Spectral gap of wires joined as a cube

The wires are AE, BH, CD, EF, FG, GH of length 1; AB, AD, BC, CG, DF, EH of length 2. The Hamiltonian is −d²/dx², with ψ continuous and outgoing slopes that add up to zero at each vertex, so λ₁ = 0. Bound the gap λ₂. Which wire's length matters most?

Bounds are rounded outwards (lower ones down, upper ones up). Percentages and ratios come from the printed bounds.

No single cut disconnects the graph, so rearrangement compares it with a ring of the same length 18: λ₂ ≥ π²/81 ≥ 0.121.

From above, take ψ linear on each wire, with A = −3, B = −3, C = 8, D = 8, E = −5, F = 0, G = 0, H = −5.

wire | ℓ | ∫ψ′² | ∫ψ | ∫ψ²
AB | 2 | 0 | −6 | 18
AD | 2 | 121/2 | 5 | 98/3
AE | 1 | 4 | −4 | 49/3
BC | 2 | 121/2 | 5 | 98/3
BH | 1 | 4 | −4 | 49/3
CD | 1 | 0 | 8 | 64
CG | 2 | 32 | 8 | 128/3
DF | 2 | 32 | 8 | 128/3
EF | 1 | 25 | −5/2 | 25/3
EH | 2 | 0 | −10 | 50
FG | 1 | 0 | 0 | 0
GH | 1 | 25 | −5/2 | 25/3
all | 18 | 243 | 5 | 332

With its mean removed, λ₂ ≤ 243/(332 − 5²/18) = 4374/5951 ≤ 0.7351.

On all such functions, ∫ψ′² − 0.72∫ψ² has the diagonal (0.8, 0.8, 0.8, 0.8, 1.54, 1.54, 1.54, 1.54) and the off-diagonals −1.12 for ℓ = 1 and −0.74 for ℓ = 2. Of its pivots 0.800, 0.116, −3.94, 3.75, 0.686, 0.667, 0.665, 0.149, one is negative, so these functions' gap exceeds 0.72. The rest of a general ψ vanishes at the vertices, adds its energy without a cross term, and costs at least π²/4. By Cauchy–Schwarz, 1/λ₂ ≤ 1/0.72 + 4/π², so λ₂ ≥ 0.5573. Dividing the wires into equal elements, the same two arguments give:

length | nodes | lower | upper | width/upper | time
1 | 14 | 0.625 | 0.668 | 6.4% | 2 ms
1/2 | 32 | 0.631 | 0.642 | 1.7% | 3 ms
1/4 | 68 | 0.6330 | 0.6357 | 0.42% | 6 ms
1/8 | 140 | 0.63343 | 0.63407 | 0.10% | 20 ms

On a wire of length ℓ, a solution of energy k² is fixed by its end values, which allows an exact count. The number of levels below k² is Σ⌊kℓ/π⌋ plus the number of negative Gaussian pivots of the vertex matrix with diagonal Σ cot kℓ and off-diagonals −1/sin kℓ.

Here every kℓ is below π, so only the pivots count.

k | pivots, A to H | count
0.79595 | 0.937, −0.131, 8.58, 3.25, 0.822, 0.693, 0.556, 0.00018 | 1
0.79596 | 0.937, −0.131, 8.57, 3.25, 0.821, 0.693, 0.556, −0.00016 | 2

The count alone gives 0.633536 ≤ λ₂ ≤ 0.633553, and its lower bound is 5.2 times the first one.

Shortening a wire cannot lower λ₂. Here each in turn loses a length of 1/2.

wire | trial ψ at its vertices | new λ₂ ≥ | new λ₂ ≤ | change of midpoint
AD | −3, 8 | 0.68304 | 0.68305 | +7.8%
BC | −3, 8 | 0.68304 | 0.68305 | +7.8%
CG | 8, 0 | 0.65669 | 0.65670 | +3.7%
DF | 8, 0 | 0.65669 | 0.65670 | +3.7%
EF | −5, 0 | 0.66342 | 0.66343 | +4.7%
GH | 0, −5 | 0.66342 | 0.66343 | +4.7%
AE | −3, −5 | 0.64505 | 0.64506 | +1.8%
BH | −3, −5 | 0.64505 | 0.64506 | +1.8%
AB | −3, −3 | 0.64624 | 0.64625 | +2.0%
CD | 8, 8 | 0.67543 | 0.67544 | +6.6%
EH | −5, −5 | 0.66132 | 0.66133 | +4.4%
FG | 0, 0 | 0.63365 | 0.63366 | +0.02%

Among these, the largest rise is 7.8%, for AD or BC.